Ground state of a quantum graph with two independent loops and seven Dirichlet ends

The wires are AB, BC, CE, DF, EG, FI, GH, HI, AO, BO, DO, EO, FO, HO of length 1; AI, CD, GO of length 2. On each, the Hamiltonian is −d²/dx². At an end marked O, ψ = 0. At the vertices A to I, ψ is continuous and its outgoing slopes add up to zero. Bound the lowest level λ₁.

Bounds are rounded outwards (lower ones down, upper ones up), and the tabulated energies are rounded up. Gaps come from the printed bounds.

The total length is 20, and every point has two routes to O that share no wire, so rearrangement onto an interval gives λ₁ ≥ π²/400 ≥ 0.0246.

The torsion function w solves −w″ = 1. Its vertex values, named after the vertices, obey Σ(own − neighbour's)/ℓ = Σℓ/2, summed over a vertex's wires, of lengths ℓ:

5A − 2B − I = 4
−2A + 6B − 2C = 3
−2B + 5C − D − 2E = 4
−C + 5D − 2F = 4
−2C + 6E − 2G = 3
−2D + 6F − 2I = 3
−2E + 5G − 2H = 4
−2G + 6H − 2I = 3
−A − 2F − 2H + 5I = 4

So (A, B, C, D, E, F, G, H, I) = (955, 947, 1289, 955, 1002, 947, 1120, 1002, 1289)/398.

wire | ℓ | w, with x from the first end | maximum | ∫w | ∫w²
AB | 1 | 955/398 + 191x/398 − x²/2 | 2.515 at x = 191/398 | 2.4728 | 6.116
AI | 2 | 955/398 + 565x/398 − x²/2 | 3.407 at x = 565/398 | 6.3049 | 20.037
BC | 1 | 947/398 + 541x/398 − x²/2 | 3.239 at C | 2.8924 | 8.429
CD | 2 | 1289/398 + 231x/398 − x²/2 | 3.407 at x = 231/398 | 6.3049 | 20.037
CE | 1 | 1289/398 − 44x/199 − x²/2 | 3.239 at C | 2.9615 | 8.815
DF | 1 | 955/398 + 191x/398 − x²/2 | 2.515 at x = 191/398 | 2.4728 | 6.116
EG | 1 | 501/199 + 317x/398 − x²/2 | 2.835 at x = 317/398 | 2.7492 | 7.567
FI | 1 | 947/398 + 541x/398 − x²/2 | 3.239 at I | 2.8924 | 8.429
GH | 1 | 560/199 + 81x/398 − x²/2 | 2.835 at x = 81/398 | 2.7492 | 7.567
HI | 1 | 501/199 + 243x/199 − x²/2 | 3.239 at I | 2.9615 | 8.815
AO | 1 | 955/398 − 378x/199 − x²/2 | 2.399 at A | 1.2831 | 2.127
BO | 1 | 947/398 − 374x/199 − x²/2 | 2.379 at B | 1.2730 | 2.094
DO | 1 | 955/398 − 378x/199 − x²/2 | 2.399 at D | 1.2831 | 2.127
EO | 1 | 501/199 − 803x/398 − x²/2 | 2.518 at E | 1.3421 | 2.331
FO | 1 | 947/398 − 374x/199 − x²/2 | 2.379 at F | 1.2730 | 2.094
GO | 2 | 560/199 − 81x/199 − x²/2 | 2.814 at G | 3.4807 | 7.422
HO | 1 | 501/199 − 803x/398 − x²/2 | 2.518 at H | 1.3421 | 2.331

For a positive function, the least value of −w″/w is a lower bound (Barta), so λ₁ ≥ 1/max w ≥ 0.2935. As a trial state, w gives λ₁ ≤ ∫w/∫w² ≈ 46.039/122.45, at most 0.3760.

Grounding one more vertex (ψ = 0 there) gives a lowest level of at most λ₂. The new torsion function peaks at 2.963 for A, 2.876 for B, 2.930 for C, 2.963 for D, 3.069 for E, 2.876 for F, 2.916 for G, 3.069 for H and 2.930 for I. With B grounded it has A = 9418/6883, C = 13876/6883, D = 14153/6883, E = 27695/13766, F = 29357/13766, G = 17342/6883, H = 31483/13766, I = 19558/6883 and peaks on AI, so Barta gives λ₂ ≥ 0.347.

The energy of w is 46.039/122.45 ≈ 0.3760, and its variance is 20/122.45 − 0.3760² ≈ 0.0220. Temple's inequality needs λ₂ above that energy, so 0.347 is of no use with w. Each further step solves −v″ = w and replaces w by v. The table gives its energy and variance, and Temple's bound both with λ₂ ≥ 0.347 and with λ₂ ≥ 0.763, which an exact count of levels proves.

step | upper | variance | lower, with 0.347 | with 0.763 | smaller gap/upper | time so far
1 | 0.3760 | 0.0220 | no bound | 0.3191 | 15% | <1 ms
2 | 0.37216 | 0.000176 | no bound | 0.37170 | 0.12% | 2 ms
3 | 0.3720121 | 1.23×10⁻⁵ | no bound | 0.371980 | 0.0086% | 4 ms
4 | 0.3719948 | 1.86×10⁻⁶ | no bound | 0.3719900 | 0.0013% | 7 ms